Branching on symmetry in a 2-RDM bound: 8 electrons in 6 orbitals of the molecule CN=[SiH]O with its C–N bond stretched to 1.65 Å

The molecule CH₅NOSi (SMILES CN=[SiH]O), with its C–N bond stretched from 1.44 to 1.65 Å. Bond lengths in Å: N–Si 1.61. We keep 8 electrons in 6 atom-centred combinations of RHF/6-31G orbitals, and freeze the other 32. They are 1 = sp(N), 2 = p(O), 3 = p(N), 4 = p(Si), 5 = sp(C→N), 6 = sp(N→C).

H = Σ h_pq E_pq + ½ Σ (pq|rs)(E_pq E_rs − δ_qr E_ps), where E_pq = a_p†a_q + b_p†b_q, and a and b annihilate up and down electrons. Our bounds are for this finite model, defined by these rounded integrals, with h_pq = h_qp, (pq|rs) = (qp|rs) = (rs|pq) and all others zero. All energies are in millihartree.
h11 = −3450, h22 = −2367, h33 = −3375, h44 = −2035, h55 = −2335, h66 = −3610, h15 = −116, h16 = −143, h23 = −22, h24 = −73, h34 = −70, h56 = −286
(11|11) = 696, (11|22) = 193, (11|33) = 598, (11|44) = 258, (11|55) = 320, (11|66) = 603, (22|22) = 772, (22|33) = 187, (22|44) = 268, (22|55) = 130, (22|66) = 182, (33|33) = 687, (33|44) = 273, (33|55) = 352, (33|66) = 666, (44|44) = 386, (44|55) = 184, (44|66) = 263, (55|55) = 715, (55|66) = 442, (66|66) = 847
(13|13) = 73, (14|14) = 2, (15|15) = 4, (16|16) = 58, (23|23) = 1, (24|24) = 3, (34|34) = 5, (35|35) = 3, (36|36) = 61, (45|45) = 1, (46|46) = 3, (56|56) = 11
(11|15) = 20, (11|16) = 21, (11|23) = 7, (11|24) = −3, (11|34) = −10, (11|56) = −15, (22|15) = 3, (22|16) = −15, (22|23) = 11, (22|24) = −7, (22|34) = −6, (33|15) = 12, (33|16) = 28, (33|23) = 8, (33|24) = −5, (33|34) = −10, (33|56) = −12, (44|15) = 2, (44|16) = −15, (44|24) = 1, (44|34) = −1, (44|56) = 2, (55|15) = −18, (55|16) = 37, (55|23) = 2, (55|24) = −3, (55|56) = 1, (66|15) = 6, (66|16) = 59, (66|23) = 9, (66|24) = −5, (66|34) = −15, (66|56) = −8
(12|13) = 1, (12|36) = 1, (13|14) = −3, (13|26) = 1, (13|35) = 5, (13|36) = 32, (13|46) = −6, (14|36) = −4, (15|16) = −3, (16|23) = 1, (16|24) = −1, (16|34) = −5, (16|56) = 3, (23|24) = −1, (23|34) = −1, (23|56) = −1, (24|34) = −1, (26|36) = 1, (34|56) = 2, (35|36) = 3, (36|45) = 2, (36|46) = −5, (45|46) = 1

We want a narrow window on the energy E of the lowest singlet. Does symmetry help more than further positivity conditions? The variational 2-RDM (two-electron reduced density matrix) lower bound, or bootstrap, is a semidefinite program. Its unknowns are the one- and two-body moments (expectation values), and it minimizes ⟨H⟩ under conditions that the true state meets. The moments that it finds, the minimizer, need not be those of any state. They can be taken real, and averaged over spin rotations and the changes of orbitals' signs that leave H unchanged. We start with the sum rules ⟨N⟩ = 8, ⟨E_pq N⟩ = 8⟨E_pq⟩ and ⟨S²⟩ = 0, and with ⟨O†O⟩ ≥ 0 for every O that removes two electrons (the P condition), adds two (Q) or moves one (G). Our plan from the start is to branch on a symmetry. In the first step we compare that with some cheap conditions, and then we set a target for the gap. At each later step we try further conditions, going on to larger ones, up to a limit, if none gains much. We shortlist them by their results, and from that list keep the cheapest that meets the target, or else the cheapest that gains at least half as much as the best.

For orbital 1, say, α1 = a1†a1, β1 = b1†b1, α1′ = 1 − α1, n1 = E11, m1 = 2 − n1, q1 = n1 − 1, S1 is its spin, and s1 projects on single occupation. A configuration lists the number of electrons in each orbital. The upper bound comes from a trial state, here the lowest singlet eigenvector, at −14384.737. Its main configurations, with their weights rounded down, are 221111 30.7%, 222011 20.8%, 221102 16.8%, 222002 8.0%, 222020 5.0%, 221120 4.9%. Numbers are computed in floating point unless they are called proved. Proved bounds are rounded outwards. Unproved energies and gains can be off by 1 in their last digit, as we round them so that they add up. Working uses the printed numbers, an expectation value given without working uses the unrounded moments, and a 0 may be a small number rounded.

Step 1. P, Q and G give −14386.732, which leaves a gap of 1.995. We show a few of the moments, rounded, in units of 10⁻⁵. We mostly pick ones that differ a lot from the trial state's, or that a test below depends on.
moment | meaning | trial state | minimizer
s5 | sp(C→N) singly occupied | 59342 | 59806
s6 | sp(N→C) singly occupied | 59390 | 59809
S3·S6 | spin correlation of p(N) and sp(N→C) | 1709 | 2406
S4·S5 | spin correlation of p(Si) and sp(C→N) | 1598 | 2203
S4·S6 | spin correlation of p(Si) and sp(N→C) | −1684 | −2281
E31² | a pair from sp(N) to p(N) | −547 | −781
E61² | a pair from sp(N) to sp(N→C) | −982 | −1628
Against the trial state, the minimizer changes the terms of H that move no electrons by −3.07. Among the others, it saves most on moving a pair from sp(N) to sp(N→C) (−0.37), then a pair from sp(N) to p(N) (−0.17).

To find the numbered tests, we scan thousands of simple inequalities at the minimizer, and pick a few that it breaks, favouring short ones with a large estimated gain.

(1) X = q5 + q6, the electrons in sp(C→N) and sp(N→C) less 2, takes integer values, so X² ≥ X.
⟨X⟩ = ⟨q5 + q6⟩ = −17110 + 17488 = 378
⟨X²⟩ = ⟨2 − s5 − s6 + 2 q5q6⟩ = 200000 − 59806 − 59809 + 2(−40037) = 311
⟨½X(X − 1)⟩ = ½(311) − ½(378) = −33.5, which is impossible. The trial state gives 51. Mixing in 33.5/84.5 ≈ 40% of the trial state would repair it, so alone it can close at most that much of the gap.

Erdahl's T1 condition is ⟨O†O + OO†⟩ ≥ 0 for any sum O of products of three annihilators. The three-body terms cancel. T2 is like T1, but for products of a creator followed by two annihilators. Braces limit O to some orbitals. Three sets in braces give the orbitals for each of O's three factors. Doublet or quartet limits O to that spin.
A condition's cost is its number of Lagrange multipliers: one for an equation or inequality, and r(r + 1)/2 for each spin block with r rows, which makes 2034 for P, Q and G. Its least eigenvalue is that of its matrix at the current minimizer, in the moments' units, with a row for each distinct product of operators. Its gain is the rise in the bound when we add it and solve again.
To search for good orbitals for a type of condition, we estimate the gains of many choices, solve with up to three of the most promising, and list the best. Other candidates may just take the orbitals of a numbered test. In all we solve with 13 conditions, and list 6.
condition | cost | least eigenvalue | gain
(1) alone | 1 | – | 0.036
(1) for every choice of orbitals | 15 | – | 0.036
T1 on {1,5,6} | 37 | −72 | 0.209
quartet T2 on {3,5,6} | 45 | −91 | 0.093
quartet T2 on {1,2,3,4,5}†{3,6}{5,6} | 120 | −111 | 0.268
T1 on {5,6}{3,4,5}{4,5,6} | 146 | −114 | 0.112

Now consider symmetry. Every term of H changes the number of electrons in {1,5,6} by an even amount, so an eigenstate can be taken to have a definite parity there, which is that of the number of singly occupied orbitals.
{1,5,6} is even in the trial state, which requires four inequalities. The minimizer does worst on s1 + s5 − s6 ≥ 0, with ⟨s1 + s5 − s6⟩ = 312 + 59806 − 59809 = 309, which passes this test.

We can ask that a few orbitals have a positive reduced density matrix, with only the electron numbers and spins that the other orbitals can complete. Its higher moments are new unknowns, shared with any other condition on those orbitals.
We can add the density matrix of such a set with both parities, or branch: solve once with only its even states and once with only its odd ones, and take the lower of the two bounds.
orbitals | both parities | even | odd | gain
{1,5,6} | −14386.438 | −14386.434 | −14126.469 | 0.298
As planned, we branch on {1,5,6}, which gains more than the best of the conditions above, though we put a low cap on their cost. The density matrix with both parities already gives 0.294 of that gain. Adding all of T1 instead would gain 1.303 at a cost of 2695. The odd branch is already above the trial state, so only the even one needs more work, and its gap is 1.697. We set a target of 0.15. From now on, a density matrix keeps only the states that can occur in that branch.

Step 2. The unit is now 10⁻⁴.
moment | meaning | trial state | minimizer
S3·S6 | spin correlation of p(N) and sp(N→C) | 171 | 232
S4·S5 | spin correlation of p(Si) and sp(C→N) | 160 | 210
S5·S6 | spin correlation of sp(C→N) and sp(N→C) | −4427 | −4469
E51 | an electron from sp(N) to sp(C→N) | 555 | 563
E63² | a pair from p(N) to sp(N→C) | −63 | −98

The negative eigenvalues of the whole T1 matrix, over spin orbitals, add up to −373 in those units, with most weight on products of the orbitals 356 (13%), 346 (10%), 456 (8%) and 345 (8%). Those of T2 add up to −2363, led by 3†46 (5%), 4†35 (5%), 6†35 (4%) and 3†34 (4%).

(2) This tests the amplitude for moving an electron from sp(N) to sp(C→N) with the T2 operators u = b6†a5a6, v = b3†a3a5 and w = b6†a1a6, writing (u,v) for ⟨u†v + vu†⟩.
(u,u) = ⟨α5α6β6′ + α5′α6′β6⟩ = ⟨½ s6 + ⅔ S5·S6⟩ = ½(5976) + ⅔(−4469) ≈ 8.7
(v,v) = ⟨α3β3′α5 + α3′β3α5′⟩ = ⟨½ s3 + ⅔ S3·S5⟩ = ½(5728) + ⅔(−232) ≈ 2709
(w,w) = ⟨α1α6β6′ + α1′α6′β6⟩ = ⟨½ s6 + ⅔ S1·S6⟩ = ½(5976) + ⅔(−12) = 2980
(u,v) = ⟨a3†b6†b3a6⟩ = ⟨−⅔ S3·S6⟩ = −⅔(232) ≈ −155
(u,w) = ⟨a5†a1α6 − a5†a1β6⟩ = ⟨−⅙ E51 − ⅙ E51q6 − ⅓ E61E56⟩ = −⅙(563) − ⅙(253) − ⅓(−875) ≈ 156
(v,w) = 0
For O = 19u + v − w, (O,O) = 361(8.7) + 2709 + 2980 + 38(−155) − 38(156) − 2(0) ≈ −2988, which is impossible. The trial state gives 1705. So alone it can close at most 2988/4693 ≈ 64% of the gap.

A density matrix has a row for each allowed state. Higher moments are chosen to make the least eigenvalue as large as possible, even where kept conditions share them.
We solve with 13 conditions, and list 7.
condition | cost | least eigenvalue | gain
(2) alone | 1 | – | 0.195
(2) with any coefficients | 6 | −8.2 | 0.196
doublet T2 on {2,3,4}†{5}{5,6} | 45 | −20 | 0.262
density matrix of {3,5,6} | 80 | −2.5 | 0.783
quartet T2 on {1,2,3,4,5}†{3,6}{5,6} | 120 | −11 | 0.255
T2 on {2,3,4}†{5}{1,5,6} | 141 | −23 | 0.453
T1 on {6}{1,5,6}{2,3,4} | 141 | −25 | 0.426
We keep the density matrix of {3,5,6}, and the gap falls to 0.914.

Step 3.
moment | meaning | trial state | minimizer
q4q6 | excess electrons in p(Si) times excess electrons in sp(N→C) | −88 | −66
S2·S5 | spin correlation of p(O) and sp(C→N) | 15 | 25
S2·S6 | spin correlation of p(O) and sp(N→C) | −16 | −28
E63² | a pair from p(N) to sp(N→C) | −63 | −97
E53E54 | electrons from p(N) to sp(C→N) and from p(Si) to sp(C→N) | −34 | −87

The negative eigenvalues of T1 add up to −160, led by 344 (11%), 446 (7%), 334 (7%) and 335 (7%). Those of T2 add up to −1148, led by 4†35 (4%), 3†46 (4%), 4†56 (4%) and 3†56 (3%).

(3) This tests the amplitude for moving an electron from sp(N) to sp(C→N) with the T2 operators u = b4†a5a6, v = b4†a1a6, w = b5†a3a6 and x = b6†a3a5.
(u,u) = ⟨β4′α5α6 + β4α5′α6′⟩ = ⟨¼ − ¼ q4q5 − ¼ q4q6 + ¼ q5q6 + ⅓ S4·S5 + ⅓ S4·S6 + ⅓ S5·S6⟩ = 11
(v,v) = ⟨α1β4′α6 + α1′β4α6′⟩ = ⟨¼ − ¼ q4 + ¼ q6 + ¼ m1q4 − ¼ m1q6 − ¼ q4q6 + ⅓ S1·S4 + ⅓ S1·S6 + ⅓ S4·S6⟩ = 3545
(w,w) = ⟨α3β5′α6 + α3′β5α6′⟩ = ⟨¼ − ¼ q3q5 + ¼ q3q6 − ¼ q5q6 + ⅓ S3·S5 + ⅓ S3·S6 + ⅓ S5·S6⟩ = 2117
(x,x) = ⟨α3α5β6′ + α3′α5′β6⟩ = ⟨¼ + ¼ q3q5 − ¼ q3q6 − ¼ q5q6 + ⅓ S3·S5 + ⅓ S3·S6 + ⅓ S5·S6⟩ = 1936
(u,v) = ⟨−a5†a1β4 + a5†a1α6⟩ = ⟨−⅙ E51 − ⅓ E51q4 + ⅙ E51q6 − ⅙ E41E54 − ⅙ E61E56⟩ = 205
(u,w) = ⟨−a5†b5†b4a3⟩ = ⟨−½ E53E54⟩ = 43
(u,x) = ⟨a6†b6†b4a3⟩ = ⟨½ E63E64⟩ = 0
(v,w) = ⟨−a3†b4†b5a1⟩ = ⟨−⅓ E31E45 − ⅙ E41E35⟩ = −29
(v,x) = 0
(w,x) = ⟨−a6†b6†b5a5⟩ = ⟨−½ E65²⟩ = −1777
For O = 16u − v − w − x, (O,O) = 256(11) + 3545 + 2117 + 1936 − 32(205) − 32(43) − 32(0) + 2(−29) + 2(0) + 2(−1777) = −1134, which is impossible. The trial state gives 760.

T2′ extends T2 by letting each of its two squares add its own single annihilators, on any of the same orbitals, to O.
We solve with 30 conditions, and list 12. From a long list like this one we also drop some at random, but never the best of all.
condition | cost | least eigenvalue | gain
(3) with any coefficients | 10 | −4.7 | 0.033
T2′ on {1,2} | 81 | 6.4 | 0.000
T2 on {2,3,4}†{5}{1,5,6} | 141 | −3.3 | 0.033
T1 on {3}{3,5,6}{1,4,5,6} | 151 | −1.9 | 0.009
T2 on {3,4}†{1,5,6}{1,5,6} | 192 | −8.4 | 0.075
T1 on {1,2,3,4} | 220 | −3.0 | 0.037
density matrices of {1,2,4}, {1,3,5}, {2,4,6} and {3,4,5} | 320 | −0.76 | 0.138
doublet T2 on {1,5,6}†{2,3,4}{2,3,4} | 378 | −13 | 0.126
density matrices of {1,3,5,6} and {3,4,5,6} | 523 | −1.4 | 0.781
T2′ on {1,3,5} | 606 | −0.50 | 0.005
quartet T2 on {1,3,4,5}†{2,4,5,6}{3,4,5,6} | 820 | −12 | 0.161
T1 on {1,3,4,5,6} | 875 | −8.7 | 0.138
The last addition has cut the gain of T2 on {2,3,4}†{5}{1,5,6} from 0.453 to 0.033. We keep the density matrices of {1,3,5,6} and {3,4,5,6}, and the gap falls to 0.133.

That meets the target. Without branching, the same additions and the density matrix of {1,5,6} with both parities would leave 0.135. For comparison, the even branch would leave 0.627 with all of T1 at a cost of 2695, or 0.067 with all of T2′ at a cost of 30201.

For the conditions that we kept, the Lagrange multipliers write H as a constant plus terms with nonnegative expectation values (a sum-of-squares certificate, too long to print). Rounding them and the trial state, checking in exact arithmetic and rounding the result outwards proves that the odd branch is at least −14126.470, and that −14384.871 ≤ E ≤ −14384.736.
Evaluating the certificate in the trial state shows where the remaining gap is, rounded so as to add up: 0.007 in P, 0.026 in Q, 0.073 in G, 0.001 in the density matrix of {1,5,6} and 0.026 in the density matrices of {1,3,5,6} and {3,4,5,6}. The other condition has under 0.001.